An organic radical with 8 nuclei, in a field

An electron spin 1/2 has H = 800 Sᶻ + Σ A S·I (model values, MHz) with 3 × ²H (I = 1, A = 50), 1 × ¹⁴N (I = 1, A = 24), 2 × ¹H (I = 1/2, A = 20) and 2 × ¹⁹F (I = 1/2, A = −3). Bound the lowest energy E at M = Sᶻ + Σ Iᶻ = −9/2, −1/2 and 3/2.

Bounds are rounded outwards (lower ones down, upper ones up), and the pieces' minima and the coefficients in Hψ/ψ are rounded down. Gains and percentages come from the printed bounds.

A star of bonds has no sign problem, so by Perron–Frobenius each group's total spin K is maximal in the lowest state, K = (3, 1, 1, 1). Give each a piece A S·K + βSᶻ − μm, with m = Sᶻ + Kᶻ. These sum to H − μM if Σβ = 800 + 3μ, and then E ≥ μM + the sum of their minima. Their lower Breit–Rabi levels are −A/4 − μm − ½√(A²(K+½)² + 2Aβm + β²), or AK/2 ± β/2 − μm in the stretched states m = ±(K+½). With μ = 0, β = (502, 162, 136, 0) gives E ≥ −331.925 − 94.640 − 79.358 − 1.500 = −507.423 at every M.

Barta's bound is E ≥ min Hψ/ψ for any ψ > 0, with the off-diagonal elements made negative. View a group as 2K qubits with n up, and take ψ = Π zⁿ. To the diagonal energy, flip-flops add −Σ|A|z(2K − n)/2 with the electron up, and −Σ|A|n/(2z) with it down.

M = −9/2. The basis state Sᶻ = −1/2, Kᶻ = (−1, −1, −1, −1) gives E ≤ −(800 − 50×1 − 24×1 − 20×1 + 3×1)/2 = −354.5. With μ = −28 the minima are:
  A = 50, β = 729.7, at m = −3/2: −12.5 − 42 − ½√(175² − 109455 + 729.7²) ≥ −391.262
  A = 24, β = 14, at m = −3/2 (stretched): 12 − 7 − 42 ≥ −37.000
  A = 20, β = 3.1, at m = −1/2: −5 − 14 − ½√(30² − 62 + 3.1²) ≥ −33.557
  A = −3, β = −30.8, at m = −3/2 (stretched): −1.5 + 15.4 − 42 ≥ −28.100
So E ≥ −391.262 − 37.000 − 33.557 − 28.100 + 126 = −363.919. With z = (4.29, 0.638, 0.48, 0.0464), Hψ/ψ is at least:
  electron up, Σn = 1: −364.052 + 132.25n₁ + 19.656n₂ + 14.8n₃ − 1.431n₄, least at (0, 0, 0, 1): −365.483
  electron down, Σn = 2: −304.5 − 30.828n₁ − 30.809n₂ − 30.834n₃ − 30.828n₄, least at (0, 0, 2, 0): −366.168
So E ≥ −366.168 by Barta. Diagonalizing 14 states certifies [−363.8940, −363.8939], with ⟨Kᶻ⟩ ≈ (−1.04, −0.99, −0.99, −1.00).

M = −1/2. The basis state Sᶻ = −1/2, Kᶻ = (3, −1, −1, −1) gives E ≤ −(800 + 50×3 − 24×1 − 20×1 + 3×1)/2 = −454.5. With μ = −21.6 the minima are:
  A = 50, β = 711.6, at m = 3/2: −12.5 + 32.4 − ½√(175² + 106740 + 711.6²) ≥ −381.267
  A = 24, β = 32.4, at m = −3/2 (stretched): 12 − 16.2 − 32.4 ≥ −36.600
  A = 20, β = 15.6, at m = −1/2: −5 − 10.8 − ½√(30² − 312 + 15.6²) ≥ −30.217
  A = −3, β = −24.4, at m = −3/2 (stretched): −1.5 + 12.2 − 32.4 ≥ −21.700
So E ≥ −381.267 − 36.600 − 30.217 − 21.700 + 10.8 = −458.984. With z = (5.38, 0.68, 1, 1), Hψ/ψ is at least:
  electron up, Σn = 5: −541.82 + 159.5n₁ + 20.16n₂ + 20n₃, least at (0, 1, 2, 2): −481.66
  electron down, Σn = 6: −304.5 − 29.647n₁ − 29.648n₂ − 20n₃, least at (4, 2, 0, 0): −482.384
So E ≥ −482.384 by Barta. Diagonalizing 53 states certifies [−458.9486, −458.9485], with ⟨Kᶻ⟩ ≈ (2.97, −0.98, −0.99, −1.00).

M = 3/2. The basis state Sᶻ = −1/2, Kᶻ = (3, 1, −1, −1) gives E ≤ −(800 + 50×3 + 24×1 − 20×1 + 3×1)/2 = −478.5. With μ = −11.8 the minima are:
  A = 50, β = 480.6, at m = 5/2: −12.5 + 29.5 − ½√(175² + 120150 + 480.6²) ≥ −291.931
  A = 24, β = 179, at m = −1/2: −6 − 5.9 − ½√(36² − 4296 + 179²) ≥ −97.108
  A = 20, β = 119, at m = −1/2: −5 − 5.9 − ½√(30² − 2380 + 119²) ≥ −67.205
  A = −3, β = −14, at m = −3/2 (stretched): −1.5 + 7 − 17.7 ≥ −12.200
So E ≥ −291.931 − 97.108 − 67.205 − 12.200 − 17.7 = −486.144. With z = (6.98, 15.6, 3.61, 1), Hψ/ψ is at least:
  electron up, Σn = 7: −1192.1 + 199.5n₁ + 199.2n₂ + 46.1n₃, least at (1, 2, 2, 2): −502
  electron down, Σn = 8: −304.5 − 28.582n₁ − 12.77n₂ − 12.771n₃, least at (6, 0, 2, 0): −501.534
So E ≥ −502 by Barta. Diagonalizing 49 states certifies [−482.9467, −482.9466], with ⟨Kᶻ⟩ ≈ (2.99, 0.96, −0.95, −1.00).

Each bound's distance from the upper end of E's enclosure, relative to that end's gain below the basis state. The last two bounds optimize a log ψ that is quadratic in the n's:
M | gain | pieces | Barta | quadratic, lower | quadratic, upper
−9/2 | 9.3939 | 0.27% | 24% | −363.8940 (<0.01%) | −363.8939 (<0.01%)
−1/2 | 4.4485 | 0.80% | 527% | −458.9496 (0.025%) | −458.9483 (<0.01%)
3/2 | 4.4466 | 72% | 428% | −483.39 (10%) | −482.9458 (0.018%)